Ising model on the bcc lattice, with J₁, J₄, J₅ and h

The infinite bcc lattice consists of the integer points (x, y, z) with all three coordinates even or all odd, with metric R² = x² + y² + z². Each site has a spin σ = ±1, and H = Σ J σᵢσⱼ − Σ h σᵢ, counting each pair once, with couplings labelled by symmetry class.

class | R² | example | pairs per site
1 | 3 | (0,0,0) to (1,1,1) | 4
4 | 11 | (0,0,0) to (3,1,1) | 12
5 | 12 | (0,0,0) to (2,2,2) | 4

Bound the ground-state energy per site, E₀, for (J₁, J₄, J₅, h) = (3, 1, 1, 43), (4, 1, 1, 1), (5, −1, 3, 16) and (8, −3, −2, 10).

With spatial averages M = ⟨σ⟩ and C = ⟨σᵢσⱼ⟩, the energy per site is E = 4J₁C₁ + 12J₄C₄ + 4J₅C₅ − hM. An inequality that holds in every state of a small cluster can be averaged over all the cluster's symmetry images. That makes it a linear constraint on these moments in any configuration, periodic or not. Below, a, b, c, … are the values on a cluster's sites, in order, and brackets give the classes of their pairs. Each step adds a constraint that the last optimum violates, and minimizes E again. The steps were picked from a wider search, with the final certificate known.

For (3, 1, 1, 43), E = −43M + 12C₁ + 12C₄ + 4C₅. Term by term, E ≥ −71 at the moments (M, C₁, C₄, C₅) = (1, −1, −1, −1).
On the pair a (0,0,0), b (3,1,1) [in class 4], L₁ = ⟨(1−a)(1−b)⟩ = 1 − 2M + C₄ ≥ 0. It was −2 at the last optimum; now linear programming gives E ≥ −47 at (1, −1, 1, −1).
On (0,0,0), (1,1,1) [in class 1], L₂ = ⟨(1−a)(1−b)⟩ = 1 − 2M + C₁ ≥ 0. It was −2; now E ≥ −28 at (0, −1, −1, −1).
On the straight row a (0,0,0), b (1,1,1), c (2,2,2) [ab, bc in class 1; ac in 5], ⟨(a+b+c)²⟩ = 3 + 4C₁ + 2C₅ ≥ 1, as the sum is odd, so L₃ = 1 + 2C₁ + C₅ ≥ 0. It was −2; now E ≥ −51/2 at (1/2, 0, 0, −1).
On (0,0,0), (2,2,2) [in class 5], L₄ = ⟨(1−a)(1−b)⟩ = 1 − 2M + C₅ ≥ 0. It was −1; now E ≥ −71/3 at (1/3, −1/3, −1/3, −1/3).
On the tetrahedron a (1,1,−1), b (0,2,0), c (−1,−1,1), d (2,0,2) [ab in 1; ad, bc, cd in 4; ac, bd in 5], ⟨(a+b+c+d−1)²⟩ = 5 − 8M + 2C₁ + 6C₄ + 4C₅ ≥ 1, so L₅ = 2 − 4M + C₁ + 3C₄ + 2C₅ ≥ 0. It was −4/3; now E ≥ −43/2 at (1/2, 0, 0, 0).
The certificate is E + 43/2 = (57/8)L₁ + (83/8)L₂ + (3/4)L₄ + (13/8)L₅, in which no term is negative. From above, a search of periodic cells suggests σ = −1 only where x + y + z ≡ 0 mod 4 (4-site cell, D0₃ order). Per cell 8 of 16, 24 of 48 and 8 of 16 pairs are antiparallel, which matches the optimum, so E₀ = −43/2.
Relative to the ordering energy (a uniformly random configuration’s energy minus this one’s), 43/2, the gap went 230%, 119%, 30%, 19%, 10%, 0, and dropping one constraint reopens it to 44% (L₁), 81% (L₂), 7.0% (L₄) or 10% (L₅). For general couplings the multipliers are (24J₄ + 3h − 24J₁ − 24J₅)/8 on L₁, (24J₁ − 24J₄ − 8J₅ + h)/8 on L₂, (8J₅ + h − 8J₁ − 24J₄)/4 on L₄ and (8J₁ + 24J₄ + 8J₅ − h)/8 on L₅. Varying h alone, the proof holds for 40 ≤ h ≤ 56. Below 40 the structure is beaten by σ = −1 only where x ≡ 0 mod 2 (2-site cell, B2 order), with moments (0, −1, −1, 1). Above 56 it is beaten by σ = +1 everywhere, with moments (1, 1, 1, 1).

For (4, 1, 1, 1), E = −M + 16C₁ + 12C₄ + 4C₅. With L₁ to L₅, E ≥ −24 at (0, −1, −1, 1).
The certificate is E + 24 = (7/2)L₃ + (1/4)L₅ + (35/4)(1 + C₁) + (45/4)(1 + C₄). Take σ = −1 only where x ≡ 0 mod 2 (2-site cell, B2 order). Per cell 8 of 8, 24 of 24 and 0 of 8 pairs are antiparallel, which matches the optimum, so E₀ = −24.
Relative to the ordering energy, 24, dropping one constraint reopens the gap to 29% (L₃). Dropping just L₅ costs nothing. As C₅ = 1 + L₃ − 2(1 + C₁), and C₅ ≤ 1 always, any configuration within ε of E₀ has 1 − (8/35)ε ≤ C₅ ≤ 1.

For (5, −1, 3, 16), E = −16M + 20C₁ − 12C₄ + 12C₅. With L₁ to L₅, E ≥ −28 at (1/3, −1/3, 1, −1/3).
On (1,3,−1), (0,0,0), (3,1,1) [ab, bc in 4; ac in 5], (a−b+c)² ≥ 1 gives L₆ = 1 − 2C₄ + C₅ ≥ 0. It was −4/3; now E ≥ −20 at (1/3, −1/3, 1/3, −1/3).
On a (1,−1,−1), b (0,2,0), c (2,2,0), d (−1,1,1), e (1,1,1), f (3,1,1), g (0,0,2), k (2,0,2), add these lines, whose means follow the arrows:
  2a + d + f − 2(b + c + g + k) − 4e → −8M
  4(be + ce + eg + ek) − (bd + cf + dg + fk) → 12C₁
  −(bf + cd + dk + fg) − 2(ab + ac + ag + ak) → −12C₄
  2(bk + cg) + ad + af → 6C₅
  2(bc + gk) − 2(de + ef) → 0, in a further class 2, with R² = 4
  2(bg + ck) − 4ae → 0, in a further class 3, with R² = 8
Over 2⁸ states the least sum is −10, so L₇ = 5 − 4M + 6C₁ − 6C₄ + 3C₅ ≥ 0. It was −4/3; now E ≥ −52/3 at (1/3, −1/3, 1/9, −1/3).
The certificate is E + 52/3 = (4/3)L₃ + (4/3)L₅ + (8/3)L₇. Take σ = −1 only where z ≡ 0 mod 3 (3-site cell, C11b order). Per cell 8 of 12, 16 of 36 and 8 of 12 pairs are antiparallel, which matches the optimum, so E₀ = −52/3.
Relative to the ordering energy, 52/3, the gap went 62%, 15%, 0, and dropping one constraint reopens it to 15% (L₃) or 15% (L₇). Dropping just L₅ costs nothing. The simpler choice of σ = −1 only where x ≡ 0 mod 2 (2-site cell, B2 order) has moments (0, −1, −1, 1), so the certificate's nonzero term is L₇ = 8, and it lies (8/3)·8 = 64/3 above the lower bound.

For (8, −3, −2, 10), E = −10M + 32C₁ − 36C₄ − 8C₅. With L₁ to L₇, E ≥ −66 at (−1, −1, 1, 1).
On a (1,1,−1), b (0,0,0), c (0,2,0), d (2,2,0), e (1,−1,1), f (−1,1,1), g (1,1,1), k (3,1,1), l (0,0,2), m (2,0,2), o (2,2,2), add:
  −2(f + k) → −4M
  4go + 2(bf + dg + gm + ko) + ab + ac + be + cf + dk + el + fl + km → 20C₁
  −(ck + kl) − 2bk − 3(am + ao + de + df + eo + fm) − 6fo → −28C₄
  −(cm + dl) − 2bo → −4C₅
  3(do + mo) + bc + bl − 2(ag + eg) − 4fg → 0, in class 2
  3(af + ef) − (ak + bd + bm + co + ek + lo) → 0, in class 3
Over 2¹¹ states the least sum is −16, so L₈ = 4 − M + 5C₁ − 7C₄ − C₅ ≥ 0. It was −8; now E ≥ −208/7 at (0, −1, −2/7, 1).
On a (1,1,−1), b (0,0,0), c (2,0,0), d (0,2,0), e (2,2,0), f (1,−1,1), g (−1,1,1), k (1,1,1), l (3,1,1), m (1,3,1), o (0,0,2), p (2,0,2), r (0,2,2), s (2,2,2), t (1,1,3), add:
  −2(b + c + d + e + o + p + r + s) − 4(a + f + g + l + m + t) → −40M
  4(bk + ck + dk + ek + ko + kp + kr + ks) + 3(ab + ac + ad + ae + bf + bg + cf + cl + dg + dm + el + em + fo + fp + go + gr + lp + ls + mr + ms + ot + pt + rt + st) → 104C₁
  −3(ao + ap + ar + as + bl + bm + bt + cg + cm + ct + df + dl + dt + ef + eg + et + fr + fs + gp + gs + lo + lr + mo + mp) → −72C₄
  −2(bs + cr + dp + eo) → −8C₅
  2(bc + bd + bo + ce + cp + de + dr + es + op + or + ps + rs) − 4(ak + fk + gk + kl + km + kt) → 0, in class 2
Over 2¹⁵ states the least sum is −64, so L₉ = 8 − 5M + 13C₁ − 9C₄ − C₅ ≥ 0. It was −24/7; now E ≥ −296/11 at (4/11, −3/11, 2/11, 1).
On the sites of L₉, add:
  −(b + c + d + e + o + p + r + s) − 4(a + f + g + l + m + t) → −32M
  2(ab + ac + ad + ae + bf + bg + cf + cl + dg + dm + el + em + fo + fp + go + gr + lp + ls + mr + ms + ot + pt + rt + st) + bk + ck + dk + ek + ko + kp + kr + ks → 56C₁
  −2(ao + ap + ar + as + bl + bm + bt + cg + cm + ct + df + dl + dt + ef + eg + et + fr + fs + gp + gs + lo + lr + mo + mp) → −48C₄
  −2(bs + cr + dp + eo) → −8C₅
  bc + bd + bo + ce + cp + de + dr + es + op + or + ps + rs − 2(ak + fk + gk + kl + km + kt) → 0, in class 2
  af + ag + al + am + fg + fl + ft + gm + gt + lm + lt + mt − (be + bp + br + cd + co + cs + do + ds + ep + er + os + pr) → 0, in class 3
Over 2¹⁵ states the least sum is −40, so L₁₀ = 5 − 4M + 7C₁ − 6C₄ − C₅ ≥ 0. It was −5/11; now E ≥ −982/37 at (3/37, −16/37, 4/37, 1).
On a cluster of 17 sites, optimized weights (not listed), checked on all 2¹⁷ states, give L₁₁ = 87 − 29M + 116C₁ − 129C₄ − 45C₅ ≥ 0. It was −905/37; now E ≥ −24934/1039 at (231/1039, −327/1039, 308/1039, 134/1039).
The certificate is E + 24934/1039 = (2241/1039)L₈ + (173/1039)L₉ + (1038/1039)L₁₀ + (108/1039)L₁₁. Take σ = +1 everywhere. Per cell 0 of 4, 0 of 12 and 0 of 4 pairs are antiparallel, and the moments are (1, 1, 1, 1), so −24934/1039 ≤ E₀ ≤ −22. The gap, (173/1039)·6 + (1038/1039)·1 = 2076/1039, comes from L₉ = 6 and L₁₀ = 1. The search did not close it.
Relative to the ordering energy, 22, the gap went 200%, 35%, 22%, 21%, 9.1%, and dropping one constraint widens it to 13% (L₈), 9.6% (L₉), 10% (L₁₀) or 21% (L₁₁).

The searches whose results were kept took 6 s.